A one-dimensional cluster A₃BC with contact forces

The real line holds three bosons A of mass 2, one particle B of mass 4 and one particle C of mass 1. H = Σpᵢ²/2mᵢ + Σgᵢⱼδ(xᵢ − xⱼ) over ten pairs (ħ = 1), where g(AA) = −2, g(AB) = −1, g(AC) = −1 and g(BC) = −1. Is A₃BC stable, and where is the bottom E of its spectrum?

Decimal bounds, including those on the margin of stability, are rounded outwards (lower ones down, upper ones up). Percentages come from the printed bounds.

A pair of reduced mass μ has the cusp exp(−κ|x|), with κ = −μg: κ(AA) = 2 × 1 = 2, κ(AB) = 1 × 4/3 = 4/3, κ(AC) = 1 × 2/3 = 2/3 and κ(BC) = 1 × 4/5 = 4/5. So A₂ is bound at −½ × 2 × 2 = −2, AB is bound at −½ × 4/3 × 1 = −2/3, AC is bound at −½ × 2/3 × 1 = −1/3 and BC is bound at −½ × 4/5 × 1 = −2/5.

Hall–Post: the internal kinetic energy is the sum of the pairs' relative ones with weights (mᵢ + mⱼ)/11, and each weight divides that pair's energy. That gives E ≥ −3 × 2/(4/11) − 3 × (2/3)/(6/11) − 3 × (1/3)/(3/11) − (2/5)/(5/11) = −3707/150 ≥ −24.7134.

Barta: E is at least the least Hψ/ψ of any positive ψ. The product ψ of the ten cusps cancels every δ, and decays in each gap at the rate a = Σκ of the pairs spanning it. With vᵢ = −∂ᵢ ln ψ/mᵢ, the ten orderings up to reflection have
ordering | a | v | Hψ/ψ = −Σ½mv² | probability, rounded to sum to 1
AAABC | 6, 8, 6, 14/5 | −3, −1, 1, 4/5, 14/5 | −81/5 | 0.1628
AAACB | 6, 8, 6, 24/5 | −3, −1, 1, 6/5, 6/5 | −73/5 | 0.0949
AABAC | 6, 8, 112/15, 14/5 | −3, −1, 2/15, 7/3, 14/5 | −97/5 | 0.1308
AABCA | 6, 8, 112/15, 6 | −3, −1, 2/15, 22/15, 3 | −181/9 | 0.0610
AACAB | 6, 8, 122/15, 24/5 | −3, −1, −2/15, 5/3, 6/5 | −47/3 | 0.0700
AACBA | 6, 8, 122/15, 6 | −3, −1, −2/15, 8/15, 3 | −881/45 | 0.0560
ABAAC | 6, 122/15, 112/15, 14/5 | −3, −8/15, 1/3, 7/3, 14/5 | −857/45 | 0.1286
ABACA | 6, 122/15, 112/15, 6 | −3, −8/15, 1/3, 22/15, 3 | −889/45 | 0.0600
ACAAB | 6, 112/15, 122/15, 24/5 | −3, −22/15, −1/3, 5/3, 6/5 | −713/45 | 0.0751
BAAAC | 24/5, 122/15, 112/15, 14/5 | −6/5, −5/3, 1/3, 7/3, 14/5 | −227/15 | 0.1608
The least value, in AABCA, proves E ≥ −181/9 ≥ −20.1112. The probabilities go as 1/Πa, and averaging with their unrounded values gives E ≤ −17.2382.

The v need not be a gradient. Squaring ∂ᵢ + mᵢvᵢ proves E ≥ −max Σ½mv² whenever the separation speeds of two neighbours, before and after their exchange, add up to at least −2g: 4 for AA, 2 for AB, 2 for AC and 2 for BC. The optimum rounds to this, with v reversed and negated in mirror images.
ordering | v | Σ½mv²
AAABC | −3.12, −1.12, 0.88, 0.99, 2.72 | 17.4226
AAACB | −3.19, −1.19, 0.81, 1.22, 1.49 | 17.4327
AABAC | −2.91, −0.91, 0.18, 2.07, 2.74 | 17.3997
AABCA | −2.86, −0.86, 0.15, 1.41, 2.74 | 17.46585
AACAB | −3.13, −1.13, −0.18, 1.41, 1.46 | 17.3413
AACBA | −2.95, −0.95, −0.07, 0.67, 2.62 | 17.36965
ABAAC | −2.7, −0.64, 0.27, 2.27, 2.84 | 17.3678
ABACA | −2.65, −0.65, 0.34, 1.46, 2.89 | 17.401
ACAAB | −3.08, −1.58, −0.53, 1.47, 1.47 | 17.4982
BAAAC | −1.46, −1.52, 0.48, 2.48, 2.98 | 17.3946
In AAABC, for instance, AA has 2 × 2 = 4, AB has 0.11 + 1.89 = 2 with AABAC and BC has 1.73 + 0.27 = 2 with AAACB. Hence E ≥ −17.4982.

For an upper bound, let the rate in a gap depend freely on the two groups that it separates: a = 5.9 for A–A₂BC, 5.5 for B–A₃C, 2.8 for C–A₃B, 8.1 for A₂–ABC, 8.3 for AB–A₂C, 7.4 for AC–A₂B and 6.5 for BC–A₃.
ordering | probability | v | Σ½mv² | contacts Σga
AAABC | 0.1614 | −2.95, −1.1, 0.8, 0.925, 2.8 | 16.18 | −11.8 − 16.2 − 6.5 − 2.8 = −37.3
AAACB | 0.0822 | −2.95, −1.1, 0.8, 1, 1.375 | 14.83 | −11.8 − 16.2 − 6.5 − 5.5 = −40
AABAC | 0.1418 | −2.95, −1.1, 0.175, 2.3, 2.8 | 19.18 | −11.8 − 8.1 − 7.4 − 2.8 = −30.1
AABCA | 0.0673 | −2.95, −1.1, 0.175, 1.5, 2.95 | 19.80 | −11.8 − 8.1 − 7.4 − 5.9 = −33.2
AACAB | 0.0644 | −2.95, −1.1, −0.2, 1.4, 1.375 | 15.67 | −11.8 − 8.1 − 8.3 − 5.5 = −33.7
AACBA | 0.0600 | −2.95, −1.1, −0.2, 0.6, 2.95 | 19.36 | −11.8 − 8.1 − 8.3 − 5.9 = −34.1
ABAAC | 0.1384 | −2.95, −0.6, 0.45, 2.3, 2.8 | 18.84 | −5.9 − 8.3 − 14.8 − 2.8 = −31.8
ABACA | 0.0657 | −2.95, −0.6, 0.45, 1.5, 2.95 | 19.45 | −5.9 − 8.3 − 7.4 − 5.9 = −27.5
ACAAB | 0.0704 | −2.95, −1.5, −0.45, 1.4, 1.375 | 15.77 | −5.9 − 7.4 − 16.6 − 5.5 = −35.4
BAAAC | 0.1484 | −1.375, −1.4, 0.45, 2.3, 2.8 | 15.15 | −5.5 − 16.6 − 14.8 − 2.8 = −39.7
The unrounded entries give E ≤ −17.3204, and sums of 3, 8 and 24 such functions, with identical particles told apart and then symmetrized, give −17.3326, −17.3545 and −17.3604 (2.6 s).

Against E ≤ −17.3604, relative gaps are 42% for Hall–Post, 16% for Barta and 0.26% for the unrounded v, whose bound is −17.4064 (20 ms). Uncertified, the optimum's multipliers (and the trial state) give probability 0.157 (0.158) to AAABC, 0.152 (0.145) to AABAC and 0.134 (0.144) to BAAAC, the trial state's three likeliest orderings, while ⟨δ⟩ is 3.13 (3.11) for AA, 2.86 (2.86) for AB, 1.85 (1.84) for AC and 1.90 (1.91) for BC.

The same bound on the fragments gives thresholds of at least −13.0018 for C + A₃B, at least −10.6093 for B + A₃C, −42/5 for BC + A₃, at least −6.8587 for A + A₂BC, at least −4.6678 for AC + A₂B, at least −3.8701 for AB + A₂C and at least −3.8518 for A₂ + ABC. So A₃BC is stable, by at least 4.3586, or about 25% of |E|.